Consistent marginals for the spin-(3/2, ½) XXZ chain

Each cell n ∈ ℤ has spins aₙ and bₙ of lengths 3/2 and ½ (ħ = 1), and

H = Σₙ [−(aˣₙbˣₙ + aʸₙbʸₙ) − (bˣₙaˣₙ₊₁ + bʸₙaʸₙ₊₁) − 0.25 (aᶻₙbᶻₙ + bᶻₙaᶻₙ₊₁)].

Bound the ground-state energy per cell, e, by requiring a cluster's density matrix to look translation invariant.

Gaps and percentages come from the printed, rounded numbers, unless stated otherwise.

On the consecutive sites a₁, b₁, a₂, b₂, a₃ (written a₁…a₃), sharing each term equally among its copies gives

K = −(1/2) (aˣ₁bˣ₁ + aʸ₁bʸ₁ + aˣ₂bˣ₂ + aʸ₂bʸ₂ + bˣ₁aˣ₂ + bʸ₁aʸ₂ + bˣ₂aˣ₃ + bʸ₂aʸ₃) − (1/8) (aᶻ₁bᶻ₁ + aᶻ₂bᶻ₂ + bᶻ₁aᶻ₂ + bᶻ₂aᶻ₃),

whose translates add up to H. The lowest sectors of K begin at −1.639814 for total Sᶻ = ±½ (46 states), −1.585 for ±3/2 (38) and −1.467 for ±5/2 (25). So e ≥ −1.63982 (bounds are verified and rounded outwards). Averaged over translations, the true state has the same reduced density matrix (marginal) on a₁b₁a₂ and a₂b₂a₃, and minimizing ⟨K⟩ under that condition raises the bound to −1.63618. To see what matters, each row below requires one more operator to have the same mean on all its copies in the cluster. Each was picked for its gain and simplicity, from up to 13 tried at that step.

operator | copies' means in the previous optimal density matrix | e ≥ | part of the full gain so far | lost if only this row is dropped (from unrounded values)
aˣₙbˣₙ + aʸₙbʸₙ | 0.867, 0.829 | −1.63799 | 50% | 7%
(aᶻₙ)² | 0.54, 0.62, 0.54 | −1.63645 | 93% | 42%
bˣₙaˣₙ₊₁ + bʸₙaʸₙ₊₁ | 0.841, 0.850 | −1.63621 | 99% | 7%

The multipliers of these conditions add terms that cancel between translates. Rounded, they give the certificate

K′ = −0.44 (aˣ₁bˣ₁ + aʸ₁bʸ₁) − 0.56 (aˣ₂bˣ₂ + aʸ₂bʸ₂) − 0.56 (bˣ₁aˣ₂ + bʸ₁aʸ₂) − 0.44 (bˣ₂aˣ₃ + bʸ₂aʸ₃) − 0.125 aᶻ₁bᶻ₁ − 0.125 aᶻ₂bᶻ₂ − 0.125 bᶻ₁aᶻ₂ − 0.125 bᶻ₂aᶻ₃ − 0.02 (aᶻ₁)² + 0.04 (aᶻ₂)² − 0.02 (aᶻ₃)².

The lowest sectors of K′ begin at −1.636264 for total Sᶻ = ±½, −1.597 for ±3/2 and −1.506 for ±5/2. So e ≥ −1.63627. The last row's −1.63621 uses the multipliers before rounding, and the full −1.63618 uses all the conditions, in separate certificates.

On b₁…b₄, equal shares give −1.6600, and equal marginals on b₁…b₃ and b₂…b₄ give −1.6295.

operator | copies' means in the previous optimal density matrix | e ≥ | part of the full gain so far | lost if only this row is dropped (from unrounded values)
aˣₙbˣₙ + aʸₙbʸₙ | 0.83, 0.83, 0.93 | −1.6470 | 43% | 50%
bˣₙaˣₙ₊₁ + bʸₙaʸₙ₊₁ | 0.92, 0.80, 0.83 | −1.6310 | 95% | 50%
aˣₙbˣₙ₊₁ + aʸₙbʸₙ₊₁ | 0.715, 0.754 | −1.6303 | 97% | 2%
bˣₙaˣₙ₊₂ + bʸₙaʸₙ₊₂ | 0.755, 0.720 | −1.6298 | 99% | 2%

Rounded, the multipliers of these conditions give

K″ = −0.42 (aˣ₂bˣ₂ + aʸ₂bʸ₂) − 0.46 (aˣ₃bˣ₃ + aʸ₃bʸ₃) − 0.12 (aˣ₄bˣ₄ + aʸ₄bʸ₄) − 0.12 (bˣ₁aˣ₂ + bʸ₁aʸ₂) − 0.46 (bˣ₂aˣ₃ + bʸ₂aʸ₃) − 0.42 (bˣ₃aˣ₄ + bʸ₃aʸ₄) − 0.08 aᶻ₂bᶻ₂ − 0.09 aᶻ₃bᶻ₃ − 0.08 aᶻ₄bᶻ₄ − 0.08 bᶻ₁aᶻ₂ − 0.09 bᶻ₂aᶻ₃ − 0.08 bᶻ₃aᶻ₄ − 0.04 (aˣ₂bˣ₃ + aʸ₂bʸ₃) + 0.04 (aˣ₃bˣ₄ + aʸ₃bʸ₄) + 0.04 (bˣ₁aˣ₃ + bʸ₁aʸ₃) − 0.04 (bˣ₂aˣ₄ + bʸ₂aʸ₄).

The lowest sectors of K″ begin at −1.629902 for total Sᶻ = ±½, −1.603 for ±3/2 and −1.543 for ±5/2. So e ≥ −1.62991. The last row's −1.6298 uses the multipliers before rounding, and the full −1.6295 uses all the conditions, in separate certificates.

Matrix-product states of bond dimension χ give e ≤ −1.599 (χ = 2), −1.607 (χ = 4), −1.608 (χ = 8) and −1.609 (χ = 32). The best product state found has −1.500, so the correlation energy is about 0.109. The table's three lower bounds impose no condition, equal means for the terms of H, and equal marginals. The gap from the third to −1.609 is given relative to the correlation energy.

best cluster tried of each length | states | no condition | terms of H | marginals | gap | time
a₁b₁a₂ | 32 | −1.671 | −1.671 | −1.671 | 57% | 0.05 s
a₁…b₂ | 64 | −1.686 | −1.671 | −1.671 | 57% | 0.08 s
a₁…a₃ | 256 | −1.63982 | −1.637 | −1.63618 | 25% | 0.2 s
a₁…b₃ | 512 | −1.656 | −1.637 | −1.63614 | 25% | 0.4 s
b₁…b₄ | 1024 | −1.6600 | −1.630 | −1.6295 | 19% | 3 s

Hence −1.6295 ≤ e ≤ −1.609. The lower bound comes from the marginals on b₁…b₄, by a separate certificate that is not printed. On b₁…b₄, operators outside H close 2% of the gap left at −1.630.

uncertified mean | optimum on 5 spins | on 7 | trial state
aˣₙbˣₙ + aʸₙbʸₙ | 0.846 | 0.842 | 0.830
bˣₙaˣₙ₊₁ + bʸₙaʸₙ₊₁ | 0.846 | 0.842 | 0.830
aᶻₙbᶻₙ | −0.110 | −0.109 | −0.103
bᶻₙaᶻₙ₊₁ | −0.110 | −0.109 | −0.103
(aᶻₙ)² | 0.589 | 0.602 | 0.621

The optimum has entropy 1.00 bits on a₁…a₃ but 1.81 on a₁b₁a₂, a drop that no translation-invariant state can have. On b₁…b₄ the drop is 0.85 bits.

With coefficient g on O = aᶻₙbᶻₙ + bᶻₙaᶻₙ₊₁, equal marginals within a₁…b₃ and freshly optimized trial states with χ ≤ 16 give:

g | e ≥ | e ≤ | product state | gap | ⟨O⟩ at the optimum | in the trial state
−0.125 | −1.665 | −1.635 | −1.500 | 22% | −0.231 | −0.222
−0.25 | −1.63614 | −1.608 | −1.500 | 26% | −0.220 | −0.207
−0.375 | −1.610 | −1.584 | −1.500 | 31% | −0.208 | −0.191
−0.5 | −1.585 | −1.561 | −1.500 | 39% | −0.196 | −0.174
−0.75 | −1.539 | −1.522 | −1.500 | 77% | −0.169 | −0.131